Moment hierarchy for a compass–Heisenberg-type model on the octahedral lattice, K = (1, 1), J = 0.1

Spins 1/2 with Pauli matrices σ = (X, Y, Z) sit on the infinite octahedral lattice (corner-sharing octahedra, as the anions of a cubic perovskite). Its 3D cell has three sites (A1 to A3), and A2(1,1,0) is A2 shifted by (1,1,0) cells. Each cell's twelve bonds form two symmetry classes:
class 1, K₁ = 1: x-bonds A1–A2, A1–A2(1,1,0), A1–A3, A1–A3(1,0,−1), A2–A3, A2–A3(0,−1,−1) (making sheets)
class 2, K₂ = 1: y-bonds A1–A2(1,0,0), A1–A3(0,0,−1), A2–A3(0,−1,0); z-bonds A1–A2(0,1,0), A1–A3(1,0,0), A2–A3(0,0,−1) (making a connected net)
H = Σ K σᵞᵢσᵞⱼ + J Σ σᵢ·σⱼ counts each bond once, with J = 0.1. Here γ is the bond's own axis. Bound the ground-state energy per site, e.

Bounds and proved ranges are rounded outwards (lower ends down, upper ends up). Gaps and percentages come from the printed numbers.

Let k₁, k₂ be the means of ⟨σᵞσᵞ⟩ over each class and c₁, c₂ those of ⟨σ·σ⟩ over each class. Then e = 2k₁ + 2k₂ + 0.2 c₁ + 0.2 c₂. A symmetry that permutes the bonds' axes permutes X, Y and Z with them, by a rotation that includes time reversal if the permutation is odd. One bond is diagonal in Bell states, with levels −1.3, −0.9, 1.1, 1.1. Term by term, e ≥ −4 × 1.3 = −5.2000.

Any state bounds e from above. These repeat a unit along the given cell vectors, perhaps with commuting or disjoint gates on top, so that interval arithmetic can evaluate them on the infinite lattice.
optimized unit | repeated by | e ≤
24 unentangled spins | (2,0,0) (0,2,0) (0,0,2) | −1.1518
six spins with 24 commuting gates exp(−iθSᶻSᶻ), one a bond, in local axes | (1,0,0) (0,1,0) (0,0,2) | −1.4611
two 12-site clusters | (2,0,0) (0,2,0) (0,0,2) | −1.3310
one 12-site cluster joined by three 4-site gates | (1,0,1) (1,0,−1) (0,2,0) | −1.4217

The matrix ⟨P†Q⟩ over any list of operators is positive semidefinite in every state. A ground state averaged over symmetries keeps its energy, so entries can be equated under translations and 12 point operations, and many vanish or coincide by spin symmetries and time reversal. Optimizing over the remaining entries, or moments, is a semidefinite program, whose dual certificate is verified in interval arithmetic. The list is centred on A1, with 1 included, and reach is the sum of an operator's sites' distances from the centre, in bonds. For example, with A1, A2, A2(1,0,0), A2(0,1,0) as sites 0 to 3, the matrix's real part includes
P \ Q | X₀ | X₁ | X₂ | iZ₀Y₂ | iZ₀Y₃
X₀ | 1 | k₁ | ⟨X₀X₂⟩ | k₂ | ⟨Y₀Y₃⟩
X₁ | k₁ | 1 | ⟨X₁X₂⟩ | 0 | 0
X₂ | ⟨X₀X₂⟩ | ⟨X₁X₂⟩ | 1 | −⟨Y₀Y₃⟩ | 0
iZ₀Y₂ | k₂ | 0 | −⟨Y₀Y₃⟩ | 1 | ⟨Y₂Y₃⟩
iZ₀Y₃ | ⟨Y₀Y₃⟩ | 0 | 0 | ⟨Y₂Y₃⟩ | 1

rung | operators added (how many) | moments | e ≥ | relative gap to −1.4611 | uncertified k₁, k₂, c₁, c₂ | seconds
1 | X, Y, Z to reach 1 (27); H's own bond strings to reach 1 (24) | 22 | −2.0368 | 39% | −0.33, −0.56, −0.53, −0.70 | <0.1
2 | X, Y, Z to reach 4 (699); H's own bond strings to reach 2 (48) | 868 | −2.0366 | 39% | −0.33, −0.56, −0.52, −0.70 | 5
3 | other Pauli strings on bonds to reach 2 (96) | 1035 | −1.7111 | 17% | −0.28, −0.46, −0.56, −0.55 | 5
4 | H's own bond strings to reach 4 (288); other Pauli strings on bonds to reach 4 (576) | 6509 | −1.7036 | 17% | −0.28, −0.46, −0.57, −0.54 | 120

Starting from rung 3's −1.7111, each group of operators is either dropped or extended by one shell, and the extensions' gains were used to choose rung 4:
operators | e ≥ if dropped | next reach (how many) | moments | e ≥ if extended
X, Y, Z | −2.0368 | not run | – | –
H's own bond strings | −1.7111 | 3 (168) | 2202 | −1.7111
other Pauli strings on bonds | −2.0366 | 3 (336) | 2576 | −1.7046
Dropping X, Y, Z costs most, 0.3257 or 130% of that rung's gap. Of the extensions that were run, that of other Pauli strings on bonds gains most, 0.0065 or 2.6% of that rung's gap.

Rung 4 raises the −5.2000 found by hand to −1.7036, with a separate certificate that isn't printed. So −1.7036 ≤ e ≤ −1.4611, which is 0.3093 to 0.5518 below the unentangled state's −1.1518. Diagonalizing 12 sites with periods (1,1,1) (1,1,−1) (1,−1,1) gives an uncertified −1.3568, which the upper bound rules out for the infinite lattice. Minimizing and maximizing a mean under rung 3 and e ≤ −1.4611 bounds it too.
symmetry-averaged mean | rung 4, uncertified | best trial state | proved range
k₁ | −0.279 | −0.155 | −0.334 to −0.038
k₂ | −0.462 | −0.489 | −0.611 to −0.242
c₁ | −0.568 | −0.505 | not run
c₂ | −0.542 | −0.359 | −1.272 to 0.253

At other values of J, rung 3 and a state with commuting gates, its repeating unit and angles chosen afresh for each row, give these bounds, beside the rung's uncertified means:
J | e ≥ | e ≤ | relative gap | k₁ | k₂ | c₁ | c₂
−0.5 | −1.5621 | −1.3465 | 16% | −0.31 | −0.10 | 0.52 | 0.22
−0.3 | −1.4192 | −1.2746 | 11% | −0.30 | −0.36 | 0.48 | −0.32
−0.1 | −1.4237 | −1.2707 | 12% | −0.28 | −0.46 | 0.32 | −0.55
0.3 | −2.2169 | −1.8315 | 21% | −0.30 | −0.40 | −0.69 | −0.68
0.5 | −2.7828 | −2.2805 | 22% | −0.31 | −0.36 | −0.72 | −0.73
0.9 | −3.9755 | −3.2378 | 23% | −0.30 | −0.32 | −0.75 | −0.76